Two-electron density-matrix bounds for the acetaldehyde enolate ion (H₂CCHO⁻) with C1–C2 at 2.4 Å, (8e, 8o)

The model geometry is planar Cs, with these bond lengths in Å: C1–C2 1.39; C2–O 1.25; C1–H1 1.09; C1–H2 1.09; C2–H3 1.14. Angles: O–C2–C1 131°, H1–C1–C2 121°, H2–C1–C2 121°, H3–C2–C1 111°. Dihedral: H1–C1–C2–O 0°. From there C1–C2 is set to 2.4 Å, the pieces moving rigidly. H is the Coulomb Hamiltonian of 8 electrons in the 8 natural orbitals of a ¹A′ CASSCF/cc-pVDZ solution, with 8 inner orbitals (7 a′, 1 a″) kept full. This finite model is defined by its integrals in double precision, and its lower bounds say nothing about the continuum.

Orbitals (Cs labels; main atomic weights):
1 (a′): σ(C1–H2); H2 1s 44%, C1 2p 33%
2 (a′): σ(C2–H3); H3 1s 43%, C2 2p 28%
3 (a″): π(C2–O); O 2p 67%, C2 2p 32%
4 (a′): σ(C1–C2); C2 2p 40%, C1 2p 30%, C2 2s 17%
5 (a′): σ*(C1–C2); C1 2p 43%, C2 2p 20%, C1 2s 14%
6 (a″): π*(C2–O); C2 2p 63%, O 2p 32%
7 (a′): σ*(C2–H3); H3 1s 49%, C2 2p 32%
8 (a′): σ*(C1–H2); H2 1s 49%, C1 2p 33%

The determinant Φ with occupations |22220000⟩ lies at −152.0744 hartree. E is H's lowest singlet eigenvalue, in millihartree (mEh) from there, and −E will be called the correlation energy. How closely does each positivity condition bound E, and what does it forbid?

Energy bounds are rounded outwards (lower ones down, upper ones up). The gaps and percentages that follow come from the printed numbers, and are rounded down where marked ≥.

⟨H⟩ is linear in the one- and two-electron density matrices (the moments), so its minimum under conditions that every state obeys is a lower bound, here certified in interval arithmetic. The minimizing moments are called the optimum. With annihilators a, occupations n = a†a and their total N, ⟨B†B⟩ ≥ 0 for any linear combination B of monomials aa (D), a†a† (Q) or a†a (G). For aaa (T1) or a†aa (T2), the three-electron terms cancel in ⟨B†B + BB†⟩ ≥ 0. The moments are spin-invariant, and obey the sum rules ⟨X(N − 8)⟩ = ⟨XS_z⟩ = 0 for X = 1 or a†a. So the 8 electrons form 10 singlet and 18 triplet pairs, as do the 8 holes. The 616 distinct moments fill blocks of these sizes.
operators | A′ | A″
D, Q, spin 0 | 24 | 12
D, Q, spin 1 | 16 | 12
G, spin 0 | 40 | 24
G, spin 1 | 40 | 24
T1, spin 1/2 | 94 | 74
T1, spin 3/2 | 26 | 30
T2, spin 1/2 | 288 | 224
T2, spin 3/2 | 120 | 104

H couples Φ by V = 159 mEh to a function with occupations |22202000⟩ that lies Δ = 529 above it, so those two alone reach about Δ/2 − √(V² + Δ²/4) = −44. Full CI (924 ¹A′ functions) gives a state Ψ with the leading weights |22220000⟩ 0.877, |22202000⟩ 0.060, |22020200⟩ 0.033, |20220020⟩ 0.0060, |02220002⟩ 0.0057, |22111100⟩ 0.0031 and occupations 1.981, 1.978, 1.923, 1.863, 0.138, 0.078, 0.022, 0.017. Ψ proves E ≤ −119.058 and is numerically exact, so a lower bound's gap to that is its own slack. Among cheaper upper bounds, CISD (87 functions) gives −110.0, CISDT (299 functions) gives −110.7 and CISDTQ (625 functions) gives −118.81.

In the ladder, Pauli caps each spin orbital at one electron. An eigenvalue is the least value of a condition's mean square over B with coefficients of norm 1, and the last column has those below −10⁻⁵ of the next two conditions, at each optimum.
conditions | E ≥ | gap | gap over −E | seconds | eigenvalues
D | −4668 | 4548.942 | 3821% | 0.2 | Q −3.0, G −12
D+Pauli | −3088 | 2968.942 | 2494% | 0.1 | Q −1.0, G −6.0
DQ | −805 | 685.942 | 576% | 0.1 | G −2.4, T1 −0.50
DG | −134.73 | 15.672 | 13% | 0.2 | Q −0.041, T1 −0.039
DQG | −128.04 | 8.982 | 7.5% | 0.3 | T1 −0.0098, T2 −0.015
DQG+T1 | −121.013 | 1.955 | 1.6% | 0.7 | T2 −0.0034
DQG+T2 | −119.273 | 0.215 | 0.18% | 4.7 | T1 −0.00004
DQG+T1+T2 | −119.262 | 0.204 | 0.17% | 4.3 | –

D alone lets orbital 1 [σ(C1–H2)] hold 3.94 electrons, and Pauli closes 35% of the D gap.

The D+Pauli optimum violates Q, for example on orbital 3 [π(C2–O)]. For B = a†₃↑a†₃↓, B†B = (1−n₃↑)(1−n₃↓) = 1 − n₃↑ − n₃↓ + n₃↑n₃↓ has the mean 0.036 in Ψ, but −0.956 in that optimum. In all, Q closes 77% of the D+Pauli gap. Imposing this inequality alone gives E ≥ −2855, or 10% of the gain from Q.

The DQ optimum violates G, for example on orbitals 1 [σ(C1–H2)], 3 [π(C2–O)] and 5 [σ*(C1–C2)]. Take B₁ = a†₃↑a₅↓ and B₂ = a†₃↑a₁↓.
rounded mean of | Ψ | DQ
B₁†B₁ = (1−n₃↑)n₅↓ = n₅↓ − n₃↑n₅↓ | 0.003 | 0.023
B₂†B₂ = n₁↓(1−n₃↑) = n₁↓ − n₁↓n₃↑ | 0.038 | 0.003
B₁†B₂ = (1 − n₃↑)a†₅↓a₁↓ | 0.000 | −0.407
In the last column the cross term's size exceeds the Cauchy–Schwarz limit √(0.023×0.003) = 0.008. For B = B₁ + B₂, ⟨B†B⟩ = 0.023 + 0.003 − 2×0.407 = −0.788, against 0.041 in Ψ. In all, G closes 99% of the DQ gap. Imposing this 2×2 block alone gives E ≥ −802, or 0.4% of the gain from G. All of G on these 3 orbitals gives E ≥ −797, or 1.2% of that gain.

The DG optimum violates Q, for example on orbitals 1 [σ(C1–H2)], 4 [σ(C1–C2)] and 5 [σ*(C1–C2)]. Take B₁ = a†₅↑a†₅↓, B₂ = a†₄↑a†₄↓ and B₃ = a†₁↑a†₁↓.
rounded mean of | Ψ | DG
B₁†B₁ = (1−n₅↑)(1−n₅↓) = 1 − n₅↑ − n₅↓ + n₅↑n₅↓ | 0.927 | 0.924
B₂†B₂ = (1−n₄↑)(1−n₄↓) = 1 − n₄↑ − n₄↓ + n₄↑n₄↓ | 0.065 | 0.065
B₃†B₃ = (1−n₁↑)(1−n₁↓) = 1 − n₁↑ − n₁↓ + n₁↑n₁↓ | 0.008 | 0.008
B₁†B₂ = a₅↓a₅↑a†₄↑a†₄↓ = a†₄↑a†₄↓a₅↓a₅↑ | −0.243 | −0.251
B₁†B₃ = a₅↓a₅↑a†₁↑a†₁↓ = a†₁↑a†₁↓a₅↓a₅↑ | −0.015 | −0.050
B₂†B₃ = a₄↓a₄↑a†₁↑a†₁↓ = a†₁↑a†₁↓a₄↓a₄↑ | 0.004 | −0.002
For B = B₁ + 3B₂ + 2B₃, the last column gives ⟨B†B⟩ = 0.924 + 9×0.065 + 4×0.008 − 6×0.251 − 4×0.050 − 12×0.002 = −0.189, against 0.074 in Ψ. In all, Q closes 43% of the DG gap. Imposing this 3×3 block alone gives E ≥ −134.49, or 3.6% of the gain from Q. All of Q on these 3 orbitals gives E ≥ −133.98, or 11% of that gain.

The DQG optimum violates T1, for example on orbitals 3 [π(C2–O)], 4 [σ(C1–C2)], 5 [σ*(C1–C2)] and 6 [π*(C2–O)]. Take B₁ = a₅↑a₃↓a₃↑ and B₂ = a₆↑a₄↓a₃↑ (braces are anticommutators).
rounded mean of | Ψ | DQG
{B₁†, B₁} = n₃↑n₃↓n₅↑ + (1−n₃↑)(1−n₃↓)(1−n₅↑) = 1 − n₃↑ − n₃↓ − n₅↑ + n₃↑n₃↓ + n₃↑n₅↑ + n₃↓n₅↑ | 0.098 | 0.098
{B₂†, B₂} = n₃↑n₄↓n₆↑ + (1−n₃↑)(1−n₄↓)(1−n₆↑) | 0.003 | −0.001
{B₁†, B₂} = [n₃↑ + (1−n₃↑)]a†₃↓a†₅↑a₆↑a₄↓ = a†₃↓a†₅↑a₆↑a₄↓ | 0.013 | 0.021
The last column's −0.001 for B₂ is already impossible, and the cross term makes it worse. For B = B₁ − 3B₂, ⟨B†B + BB†⟩ = 0.098 − 9×0.001 − 6×0.021 = −0.037, against 0.047 in Ψ. In all, T1 closes 78% of the DQG gap. Imposing this 2×2 block alone gives E ≥ −127.60, or 6.3% of the gain from T1. All of T1 on these 4 orbitals gives E ≥ −127.19, or 12% of that gain.

The DQG optimum violates T2, for example on orbitals 3 [π(C2–O)], 4 [σ(C1–C2)], 5 [σ*(C1–C2)] and 6 [π*(C2–O)]. Take B₁ = a†₄↓a₃↓a₃↑ and B₂ = a†₅↑a₆↑a₃↑.
rounded mean of | Ψ | DQG
{B₁†, B₁} = n₃↑n₃↓(1−n₄↓) + (1−n₃↑)(1−n₃↓)n₄↓ = n₄↓ + n₃↑n₃↓ − n₃↑n₄↓ − n₃↓n₄↓ | 0.098 | 0.095
{B₂†, B₂} = n₃↑(1−n₅↑)n₆↑ + (1−n₃↑)n₅↑(1−n₆↑) | 0.003 | −0.002
{B₁†, B₂} = [n₃↑ + (1−n₃↑)]a†₃↓a†₅↑a₆↑a₄↓ = a†₃↓a†₅↑a₆↑a₄↓ | 0.013 | 0.021
The last column's −0.002 for B₂ is already impossible, and the cross term makes it worse. For B = B₁ − 3B₂, ⟨B†B + BB†⟩ = 0.095 − 9×0.002 − 6×0.021 = −0.049, against 0.047 in Ψ. In all, T2 closes 98% of the DQG gap. Imposing this 2×2 block alone gives E ≥ −127.47, or 6.5% of the gain from T2. All of T2 on these 4 orbitals gives E ≥ −126.91, or 13% of that gain.

The DQG+T1 optimum violates T2, for example on orbitals 2 [σ(C2–H3)], 4 [σ(C1–C2)], 5 [σ*(C1–C2)], 6 [π*(C2–O)] and 7 [σ*(C2–H3)]. Take B₁ = a†₅↓a₇↑a₅↑, B₂ = a†₂↓a₅↑a₄↑, B₃ = a†₇↓a₇↑a₅↑ and B₄ = a†₆↓a₆↑a₅↑.
rounded mean of | Ψ | DQG+T1
{B₁†, B₁} = n₅↑(1−n₅↓)n₇↑ + (1−n₅↑)n₅↓(1−n₇↑) = n₅↓ − n₅↑n₅↓ + n₅↑n₇↑ − n₅↓n₇↑ | 0.003957 | 0.004084
{B₂†, B₂} = (1−n₂↓)n₄↑n₅↑ + n₂↓(1−n₄↑)(1−n₅↑) | 0.002253 | 0.002529
{B₃†, B₃} = n₅↑n₇↑(1−n₇↓) + (1−n₅↑)(1−n₇↑)n₇↓ | 0.001700 | 0.002027
{B₄†, B₄} = n₅↑n₆↑(1−n₆↓) + (1−n₅↑)(1−n₆↑)n₆↓ | 0.000663 | 0.000471
{B₁†, B₂} = −[n₅↑ + (1−n₅↑)]a†₂↓a†₇↑a₅↓a₄↑ = −a†₂↓a†₇↑a₅↓a₄↑ | 0.000473 | 0.000511
{B₁†, B₃} = −[n₅↑n₇↑ − (1−n₅↑)(1−n₇↑)]a†₇↓a₅↓ = (1 − n₅↑ − n₇↑)a†₇↓a₅↓ | −0.000298 | −0.000108
{B₁†, B₄} = −[n₅↑ + (1−n₅↑)]a†₆↓a†₇↑a₆↑a₅↓ = −a†₆↓a†₇↑a₆↑a₅↓ | 0.000380 | 0.000497
{B₂†, B₃} = −[n₅↑ + (1−n₅↑)]a†₄↑a†₇↓a₇↑a₂↓ = −a†₄↑a†₇↓a₇↑a₂↓ | −0.000601 | −0.000675
{B₂†, B₄} = −[n₅↑ + (1−n₅↑)]a†₄↑a†₆↓a₆↑a₂↓ = −a†₄↑a†₆↓a₆↑a₂↓ | 0.000047 | −0.000297
{B₃†, B₄} = [n₅↑ + (1−n₅↑)]a†₆↓a†₇↑a₇↓a₆↑ = a†₆↓a†₇↑a₇↓a₆↑ | −0.000556 | −0.000832
For B = B₁ − B₂ − 2B₃ − 5B₄, the last column gives ⟨B†B + BB†⟩ = 0.004084 + 0.002529 + 4×0.002027 + 25×0.000471 − 2×0.000511 + 4×0.000108 − 10×0.000497 − 4×0.000675 − 10×0.000297 − 20×0.000832 = −0.001374, against 0.012977 in Ψ. In all, T2 closes 90% of the DQG+T1 gap. Imposing this 4×4 block alone gives E ≥ −121.011, or 0.1% of the gain from T2. All of T2 on these 5 orbitals gives E ≥ −120.979, or 1.9% of that gain.

The optima's moments, here and above, are uncertified. In this selection, n with no arrow counts both spins.
rounded mean of | Ψ | DQG+T1+T2 | DQG+T1 | DQG | DQ
n₁ | 1.981 | 1.981 | 1.980 | 1.979 | 1.023
n₂ | 1.978 | 1.977 | 1.977 | 1.973 | 1.630
n₃ | 1.923 | 1.923 | 1.921 | 1.915 | 1.061
n₄ | 1.863 | 1.863 | 1.859 | 1.857 | 1.003
n₅ | 0.138 | 0.138 | 0.140 | 0.144 | 0.993
n₆ | 0.078 | 0.079 | 0.081 | 0.087 | 0.939
n₇ | 0.022 | 0.022 | 0.023 | 0.026 | 0.354
n₈ | 0.017 | 0.017 | 0.018 | 0.019 | 0.997
a†₅↑a†₅↓a₄↓a₄↑ | −0.243 | −0.243 | −0.244 | −0.248 | −0.047
a†₆↑a†₆↓a₃↓a₃↑ | −0.186 | −0.186 | −0.187 | −0.191 | −0.024
a†₇↑a†₇↓a₂↓a₂↑ | −0.082 | −0.083 | −0.083 | −0.091 | −0.124

So −119.262 ≤ E ≤ −119.058. CISD provably holds at least 110.0/128.04 ≥ 85.9% of the correlation energy by DQG, and 110.0/119.262 ≥ 92.2% by DQG+T1+T2.